The dipole moment μ_z of SbN from density matrices under an energy cap

SbN has a bond of 1.82 Å, with z pointing from Sb to N. Ĥ is the Coulomb Hamiltonian of 10 electrons (20 more are frozen) in 9 orbitals: 5σ² 6σ² 7σ² 3π⁴ of Hartree–Fock (RHF) in def2-TZVP (whose core potential replaces a further 28 electrons, not counted in the labels), and the span of their 4 most occupied MP2 natural virtuals. Its rounded integrals define a finite-basis problem, not the continuum one. Energies are in mEh, with totals counted from E(RHF) = −293.619 Eh. The Fock levels are 5σ −1022, 6σ −622, 7σ −417, 3π −366, 4π 96, 8σ 374 and 9σ 844. Percentages are uncertified weights of vectors in excitations i → a of the RHF determinant (only the largest are listed).

ψ is the lowest of 1436 ¹A₁ states (in C₂v), and A is the dipole moment μ_z, Σqz over all charges q, about the centre of nuclear charge (in D). Operators are projected on these states. Enclose ⟨A⟩ in ψ by semidefinite programs over the 570 elements of the one- and two-electron density matrices, given the electron number N, the spin S and an upper bound U on the energy. Bounds are rounded outwards. Widths are taken from the printed bounds; other table entries, intermediate steps and diagnostics use unrounded values.

The one-electron matrix of A has the rounded eigenvalues −9.96, −8.58, −7.41 (×2), −5.75, −1.51, 0.46 (×2), 4.86, and the frozen electrons add 32.93. Filling the unrounded ones from either end with 5 pairs gives A₋ = −45.3 ≤ A ≤ A₊ = 30. Shell by shell, RHF gives 32.933 (frozen electrons) − 2×5.923 (5σ) − 2×1.197 (6σ) − 2×3.033 (7σ) − 4×4.270 (3π) ≈ −4.45. Every state has ⟨O†O⟩ ≥ 0 for O ~ aa (D), a†a† (Q) and a†a (G), and ⟨O†O + OO†⟩ ≥ 0 for aaa (T1) and a†aa (T2). For O ~ a†a that keep its spin and spatial symmetry, the eigenstate ψ also obeys 12 Brillouin equations ⟨[Ĥ, O]⟩ = 0 (B) and, being the lowest, stability, ⟨[O†, [Ĥ, O]]⟩ ≥ 0 (St). So ⟨A⟩ lies between the extremes of A over all density matrices that pass these tests and have ⟨Ĥ⟩ ≤ U; no gap is needed. With U = −174.25, from full CI, verified dual solutions give these intervals, whose widths are in units of 0.310, the distance from RHF's −4.452 to the uncertified true −4.142:
conditions | largest block | seconds | energy ≥ | ⟨A⟩ | width
D and occupations ≤ 2 | 21 | 0.47 | −5230 | [−35.5, 26.7] | 200
DQ | 21 | 0.49 | −1342 | [−19.5, 10.2] | 96
DQG | 33 | 1.7 | −194 | [−6.6, −1.6] | 16
DQG + B | 33 | 1.5 | −194 | [−5.0, −3.1] | 6.1
DQG + T1 + T2 | 245 | 70 | −176.2 | [−4.9, −3.3] | 5.2
DQG + T1 + T2 + B | 245 | 62 | −176.2 | [−4.37, −3.87] | 1.6

B removes 62% of the DQG width. It cannot raise the energy bound, since the relaxed set is closed under orbital rotations. T1 and T2 take the distance from that bound to U from 19.75 to 1.95, for which a square-root law predicts a width of 5×√(1.95/19.75) ≈ 1.6; it is 1.6. Keeping occupations between 0 and 2, DQG + B gives [−5.1, −2.9] without D, [−5.5, −1.8] without Q and [−16.4, 8.5] without G.

On states of this N and S, with the squares O†O sorted by O's spin, the DQG certificates read, with rounded multipliers, A + 6.6 ⪰ 0.0639(U − Ĥ) + squares, whose mean in ψ includes 69% from singlet G, 13% from triplet G and 11% from singlet Q; and −1.6 − A ⪰ 0.0645(U − Ĥ) + squares, whose mean in ψ includes 67% from singlet G, 18% from triplet G and 10% from singlet Q. DQG's extreme one-electron density matrices (uncertified) differ most in:
element | of A | at the minimum | in ψ | at the maximum
3π–4π | 3.85 | −0.107 | −0.012 | 0.091
7σ–8σ | 3.66 | −0.082 | 0.013 | 0.093
6σ–9σ | 0.29 | −0.046 | −0.007 | 0.033
7σ–9σ | 0.18 | −0.054 | −0.013 | 0.023
The minimum has |⟨[Ĥ, O]⟩| = 230 for the rotation of 7σ into 8σ, and a violated doublet T2 condition, led by a†(3π) a(3π) a(4π). The maximum has |⟨[Ĥ, O]⟩| = 220 for the rotation of 7σ into 8σ, and a violated doublet T2 condition, led by a†(3π) a(3π) a(4π).

Looser caps give these intervals, beside the extremes over genuine states under the same cap:
cap U | all ¹A₁ states (uncertified) | DQG | DQG + B | DQG + B + St
none | – | [−45.3, 30.0] | [−42.8, 27.1] | [−20.1, 13.0]
0 (RHF) | [−11.5, 3.3] | [−11.9, 3.8] | [−7.3, 0.3] | [−7.3, 0.3]
−151.3 (CISD) | [−6.8, −1.5] | [−7.8, −0.4] | [−5.4, −2.5] | [−5.4, −2.5]
−174.25 (full CI) | [−4.20, −4.09] | [−6.6, −1.6] | [−5.0, −3.1] | [−5.0, −3.1]

Under the RHF and CISD caps, DQG + B gives a narrower interval than perfect knowledge of which density matrices belong to states would. With no cap, B and St leave 44% of DQG's interval, and B alone 93%. The RHF value, −4.452, is first excluded by DQG + T1 + T2 + B, and that proves that correlation in this space raises ⟨A⟩ by 0.08 to 0.59 D. ⟨A⟩ is negative, as DQG is the first to prove, so that the N end is the negative one.